An organic radical with 14 nuclei, in a field

An electron spin 1/2 has H = 200 Sᶻ + Σ A S·I (model values, MHz) with 3 × ¹⁹F (I = 1/2, A = 50), 4 × ¹H (I = 1/2, A = 20), 3 × ²H (I = 1, A = 12) and 4 × ¹H (I = 1/2, A = 2). Bound the lowest energy E at M = Sᶻ + Σ Iᶻ = −4, 0 and 6.

Bounds are rounded outwards (lower ones down, upper ones up), and the pieces' minima and the coefficients in Hψ/ψ are rounded down. Gains and percentages come from the printed bounds.

A star of bonds has no sign problem, so by Perron–Frobenius each group's total spin K is maximal in the lowest state, K = (3/2, 2, 3, 2). Give each a piece A S·K + βSᶻ − μm, with m = Sᶻ + Kᶻ. These sum to H − μM if Σβ = 200 + 3μ, and then E ≥ μM + the sum of their minima. Their lower Breit–Rabi levels are −A/4 − μm − ½√(A²(K+½)² + 2Aβm + β²), or AK/2 ± β/2 − μm in the stretched states m = ±(K+½). With μ = 0, β = (119, 48, 28, 5) gives E ≥ −107.449 − 48.830 − 35.512 − 4.973 = −196.764 at every M.

Barta's bound is E ≥ min Hψ/ψ for any ψ > 0, with the off-diagonal elements made negative. View a group as 2K qubits with n up, and take ψ = Π zⁿ. To the diagonal energy, flip-flops add −Σ|A|z(2K − n)/2 with the electron up, and −Σ|A|n/(2z) with it down.

M = −4. The basis state Sᶻ = −1/2, Kᶻ = (3/2, 0, −3, −2) gives E ≤ −(200 + 50×3/2 − 12×3 − 2×2)/2 = −117.5. With μ = −10.3 the minima are:
  A = 50, β = 50.4, at m = 1: −12.5 + 10.3 − ½√(100² + 5040 + 50.4²) ≥ −68.496
  A = 20, β = 66.1, at m = −3/2: −5 − 15.45 − ½√(50² − 3966 + 66.1²) ≥ −47.391
  A = 12, β = 58.5, at m = −5/2: −3 − 25.75 − ½√(42² − 3510 + 58.5²) ≥ −49.222
  A = 2, β = −5.9, at m = −3/2: −0.5 − 15.45 − ½√(5² + 35.4 + 5.9²) ≥ −20.829
So E ≥ −68.496 − 47.391 − 49.222 − 20.829 + 41.2 = −144.738. With z = (1.8, 1.2, 0.48, 1), Hψ/ψ is at least:
  electron up, Σn = 4: −181.78 + 70n₁ + 22n₂ + 8.88n₃ + 2n₄, least at (0, 0, 0, 4): −173.78
  electron down, Σn = 5: −22.5 − 38.889n₁ − 18.334n₂ − 18.5n₃ − 2n₄, least at (3, 0, 2, 0): −176.167
So E ≥ −176.167 by Barta. Diagonalizing 84 states certifies [−132.43, −132.42], with ⟨Kᶻ⟩ ≈ (1.17, −0.17, −2.59, −2.00).

M = 0. The basis state Sᶻ = −1/2, Kᶻ = (3/2, 2, −1, −2) gives E ≤ −(200 + 50×3/2 + 20×2 − 12×1 − 2×2)/2 = −149.5. With μ = −5.9 the minima are:
  A = 50, β = 69, at m = 1: −12.5 + 5.9 − ½√(100² + 6900 + 69²) ≥ −80.189
  A = 20, β = 48.3, at m = 1/2: −5 + 2.95 − ½√(50² + 966 + 48.3²) ≥ −40.126
  A = 12, β = 66, at m = −1/2: −3 − 2.95 − ½√(42² − 792 + 66²) ≥ −42.447
  A = 2, β = −1, at m = −5/2 (stretched): 2 + 0.5 − 14.75 ≥ −12.250
So E ≥ −80.189 − 40.126 − 42.447 − 12.250 = −175.012. With z = (2.06, 2.06, 2.06, 1), Hψ/ψ is at least:
  electron up, Σn = 8: −292.56 + 76.5n₁ + 30.6n₂ + 18.36n₃ + 2n₄, least at (0, 0, 4, 4): −211.12
  electron down, Σn = 9: −22.5 − 37.136n₁ − 14.855n₂ − 8.913n₃ − 2n₄, least at (3, 4, 2, 0): −211.154
So E ≥ −211.154 by Barta. Diagonalizing 172 states certifies [−160.611, −160.610], with ⟨Kᶻ⟩ ≈ (1.37, 1.60, −0.52, −2.00).

M = 6. The basis state Sᶻ = −1/2, Kᶻ = (3/2, 2, 3, 0) gives E ≤ −(200 + 50×3/2 + 20×2 + 12×3)/2 = −175.5. With μ = −1 the minima are:
  A = 50, β = 115, at m = 1: −12.5 + 1 − ½√(100² + 11500 + 115²) ≥ −104.674
  A = 20, β = 46, at m = 3/2: −5 + 1.5 − ½√(50² + 2760 + 46²) ≥ −46.442
  A = 12, β = 26, at m = 5/2: −3 + 2.5 − ½√(42² + 1560 + 26²) ≥ −32.123
  A = 2, β = 10, at m = −1/2: −0.5 − 0.5 − ½√(5² − 20 + 10²) ≥ −6.124
So E ≥ −104.674 − 46.442 − 32.123 − 6.124 − 6 = −195.363. With z = (4.025, 11.56, 19.94, 124.6), Hψ/ψ is at least:
  electron up, Σn = 14: −1958.015 + 125.625n₁ + 125.6n₂ + 125.64n₃ + 125.6n₄, least at (3, 4, 3, 4): −199.42
  electron down, Σn = 15: −22.5 − 31.212n₁ − 10.866n₂ − 6.301n₃ − 1.009n₄, least at (3, 4, 6, 2): −199.424
So E ≥ −199.424 by Barta. Diagonalizing 30 states certifies [−182.9161, −182.9160], with ⟨Kᶻ⟩ ≈ (1.48, 2.00, 3.00, 0.003).

Each bound's distance from the upper end of E's enclosure, relative to that end's gain below the basis state. The last two bounds optimize a log ψ that is quadratic in the n's:
M | gain | pieces | Barta | quadratic, lower | quadratic, upper
−4 | 14.92 | 83% | 293% | −135.17 (18%) | −132.29 (0.87%)
0 | 11.11 | 130% | 455% | −163.42 (25%) | −160.511 (0.89%)
6 | 7.416 | 168% | 223% | −183.08 (2.2%) | −182.9160 (<0.01%)